A particle in a convex octagon

The vertices are A(1, 0), B(4, 0), C(8, 1), D(10, 3), E(8, 5), F(5, 6), G(4, 6) and H(0, 3). Bound the lowest eigenvalue λ of the continuum −∇² with hard walls.

Bounds are rounded outwards (lower ones down, upper ones up), and mean energies are rounded up. Gaps and errors come from the printed bounds.

Each side has a linear function d that vanishes on it, and a point's distance from it is d/|∇d|.

side | function | length | value at (5, 3) | length/distance
AB | d₁ = y | 3 | 3 | 1
BC | d₂ = 4y + 4 − x | √17 | 11 | 17/11
CD | d₃ = y + 7 − x | 2√2 | 5 | 4/5
DE | d₄ = 13 − x − y | 2√2 | 5 | 4/5
EF | d₅ = 23 − x − 3y | √10 | 9 | 10/9
FG | d₆ = 6 − y | 1 | 3 | 1/3
GH | d₇ = 3x + 12 − 4y | 5 | 15 | 5/3
HA | d₈ = 3x + y − 3 | √10 | 15 | 2/3

The area is S = 41, the perimeter P = 25.1045, and the last column adds up to Q = 7.9232. As 13d₂ + 8d₅ + 7d₇ = 320, the inradius is R ≤ 320/(13√17 + 8√10 + 35) ≤ 2.810. With j = 2.4048255… the first zero of J₀, the classical inequalities for convex regions give:

name | inequality | bound
Hersch | λ ≥ (π/2R)² | 0.3124
Makai | λ ≥ (πP/4S)² | 0.2312
Faber–Krahn | λ ≥ πj²/S | 0.4431
Pólya–Szegő | λ ≤ j²Q/2S | 0.5588
Pólya | λ ≤ (πP/2S)² | 0.9251

Next, |∇ψ|² = (3/35)(∂xψ + 3∂yψ)² + (5/28)(2∂xψ − ∂yψ)² + (1/20)(2∂xψ + ∂yψ)². The longest chords in these directions are 2×(1, 3) (between G and (2, 0)), (16/5)×(2, −1) (between C and (8/5, 21/5)) and 4×(2, 1) (between A and (9, 4)). On a chord t×v, the squared derivative along v costs at least π²/t², so λ ≥ π²(3/140 + 125/7168 + 1/320) ≥ 0.4144.

Barta's bound is the infimum of −∇²φ/φ for a positive φ. With φ = d₁^0.6 d₂^0.4 d₃^0.6 d₄^0.8 d₅^0.2 d₆^0.3 d₇^0.7 d₈^0.8 that ratio is

0.24/d₁² + 4.08/d₂² + 0.48/d₃² + 0.32/d₄² + 1.6/d₅² + 0.21/d₆² + 5.25/d₇² + 1.6/d₈² − 1.92/(d₁d₂) − 0.72/(d₁d₃) + 0.96/(d₁d₄) + 0.72/(d₁d₅) + 0.36/(d₁d₆) + 3.36/(d₁d₇) − 0.96/(d₁d₈) − 2.4/(d₂d₃) + 1.92/(d₂d₄) + 1.76/(d₂d₅) + 0.96/(d₂d₆) + 10.64/(d₂d₇) − 0.64/(d₂d₈) + 0.48/(d₃d₅) + 0.36/(d₃d₆) + 5.88/(d₃d₇) + 1.92/(d₃d₈) − 1.28/(d₄d₅) − 0.48/(d₄d₆) − 1.12/(d₄d₇) + 5.12/(d₄d₈) − 0.36/(d₅d₆) − 2.52/(d₅d₇) + 1.92/(d₅d₈) − 1.68/(d₆d₇) + 0.48/(d₆d₈) − 5.6/(d₇d₈).

Exact Bernstein coefficients on 17 triangles show it to be at least 0.403. At (4.8, 2.9), where d = (2.9, 10.8, 5.1, 5.3, 9.5, 3.1, 14.8, 14.3), it is 0.4040. This bound is below Faber–Krahn's.

Crouzeix–Raviart elements prove λ₂ ≥ 0.986, so Temple's bound is mean − variance/(0.986 − mean). The trial states are d₁d₂d₃d₄d₅d₆d₇d₈ times a polynomial. The mean energy and variance below belong to the polynomial that is best for Temple, and Rayleigh's upper bound has its own.

degree | terms | mean | variance | Temple | Rayleigh | gap/Rayleigh | time
0 | 1 | 0.6191 | 0.315 | no bound | 0.6191 | – | 7 ms
1 | 3 | 0.6201 | 0.298 | no bound | 0.6008 | – | 9 ms
2 | 6 | 0.5921 | 0.250 | no bound | 0.5477 | – | 10 ms
4 | 15 | 0.5809 | 0.21033 | 0.0616 | 0.5260 | 88% | 20 ms
6 | 28 | 0.5696 | 0.17687 | 0.1448 | 0.5190 | 72% | 30 ms
8 | 45 | 0.5571 | 0.15162 | 0.2035 | 0.5164 | 61% | 50 ms

Lehmann–Goerisch with 1091 quintic finite-element functions gives 0.5141121 ≤ λ ≤ 0.5141124. Measured from the latter, Temple's error at degree 8 is about 140 times Rayleigh's. At B, with 166.0°, ψ grows as r^1.08, but these polynomials as r².